6 particles with the Coulomb repulsion 1/r in a periodic 2D cell

6 identical classical particles lie in a periodic cell of area 6, which is a square. They and their images interact by v(r) = 1/r, in a uniform neutralizing background. Enclose e₀, the least value of the energy per particle e.

Bounds, including those on the frustration, are rounded outwards (lower ones down, upper ones up). Gaps come from the printed bounds.

The edges are 2.449, 2.449, and the wave exp(2πik·x) with indices (n₁ n₂) has k² = q/6, where q = n₁² + n₂². Take Ewald's split v = s + w with s = erfc(√π r)/r, and let a hat denote the Fourier transform. Then e = b + ½ Σ s(r) + ½ Σ m ŵ(k). The first sum is over a particle's partners and images, averaged over particles, and the second over k ≠ 0, with m = |Σ exp(2πik·x)|²/36. The constant is b = [−ŝ(0) − w(0)]/2 = −2. Both sums are nonnegative, and a particle's own images give 6.74×10⁻¹⁰, so e₀ ≥ −2.0000.

A Bravais lattice fits if its reciprocal basis has integer indices with determinant ±6. The best found are:
basis | q | first three r (partners) | ½ Σ s | ½ Σ m ŵ | e, at most
(1 2) (2 −2) | 5, 8 | 0.913 (2), 1.155 (2), 1.225 (2) | 0.0293 | 0.0293 | −1.9414
(2 0) (1 3) | 4, 10 | 0.816 (2), 1.291 (4), 1.633 (2) | 0.0518 | 0.0518 | −1.8964
(2 0) (0 3) | 4, 9 | 0.816 (2), 1.225 (2), 1.472 (4) | 0.05192 | 0.05192 | −1.8961
(1 1) (3 −3) | 2, 18 | 0.577 (2), 1.155 (2), 1.732 (4) | 0.2594 | 0.2594 | −1.481
The best of 304 numerical descents is lower by 0.0017. Its fractional coordinates are about (0 0), (0.26 0.26), (0.33 0.67), (0.59 0.93), (0.67 0.33), (0.93 0.59). A particle's nearest partners average 1 at 0.90, 2 at 1.01 and 2 at 1.15, and its verified energy gives e₀ ≤ −1.9431.

Following Delsarte and Yudin, move a function g(x) = Σ g_k cos(2πk·x)/6 from the first sum to the second. Both stay nonnegative if g lies below s summed over images and g_k ≥ −ŵ(k), and the bound rises by [g₀ − g(0)]/2. Linear programs find g, and Taylor bounds on boxes prove the inequality. Gaps are relative to the 0.0569 between b and the upper bound. Unused waves have g_k = 0, so their ½ Σ m ŵ is dropped, which is listed for the best trial on the same scale. The relaxed (dual) optimum can give an unused wave an impossible m ≤ −0.002, and the first with k² < 5.5 is named.
q up to | waves | lower bound | gap | dropped | violated | seconds
2 | 8 | −1.9781 | 62% | 49% | m(2 0) = −0.13 | 0.1
4 | 12 | −1.9762 | 58% | 49% | m(3 1) = −0.030 | 0.1
5 | 20 | −1.9573 | 25% | 9.4% | m(3 1) = −0.032 | 0.04
13 | 44 | −1.9487 | 9.8% | under 0.1% | m(4 1) = −0.11 | 0.2
20 | 68 | −1.9481 | 8.8% | under 0.1% | – | 0.1
29 | 96 | −1.9481 | 8.8% | under 0.1% | – | 0.06
So −1.9481 ≤ e₀ ≤ −1.9431.

Some waves of the best certificate, with m averaged over those related by symmetry (uncertified; 0 means zero within the solvers' tolerance):
indices | number | q | k | ŵ | ŵ + g_k | m, relaxed | m, trial
(1 0) | 4 | 1 | 0.408 | 0.750 | 0.750 | 0 | 0
(1 1) | 4 | 2 | 0.577 | 0.256 | 0.231 | 0 | 0.0023
(2 0) | 4 | 4 | 0.816 | 0.0498 | 0.0175 | 0 | 0
(2 1) | 8 | 5 | 0.913 | 0.0242 | 0 | 0.22 | 0.23
(2 2) | 4 | 8 | 1.155 | 0.00329 | 0 | 0.59 | 0.49
(3 0) | 4 | 9 | 1.225 | 0.00175 | 0 | 0.58 | 0.60
(3 1) | 8 | 10 | 1.291 | 0.000939 | 0.00023 | 0 | 0
(3 2) | 8 | 13 | 1.472 | 0.000153 | 0.0051 | 0 | 0
(4 0) | 4 | 16 | 1.633 | 2.60×10⁻⁵ | 0 | 0.31 | 0
(4 1) | 8 | 17 | 1.683 | 1.46×10⁻⁵ | 0.0018 | 0 | 0.17
Over all waves, and from unrounded values, the trial's ½ Σ (ŵ + g_k) m is 46% of the gap, with 24% from (4 1), and its pairs' s − g is the rest.

The infinite triangular crystal has e = −1.9605. This cell provably frustrates it, by between 0.012 and 0.018 per particle.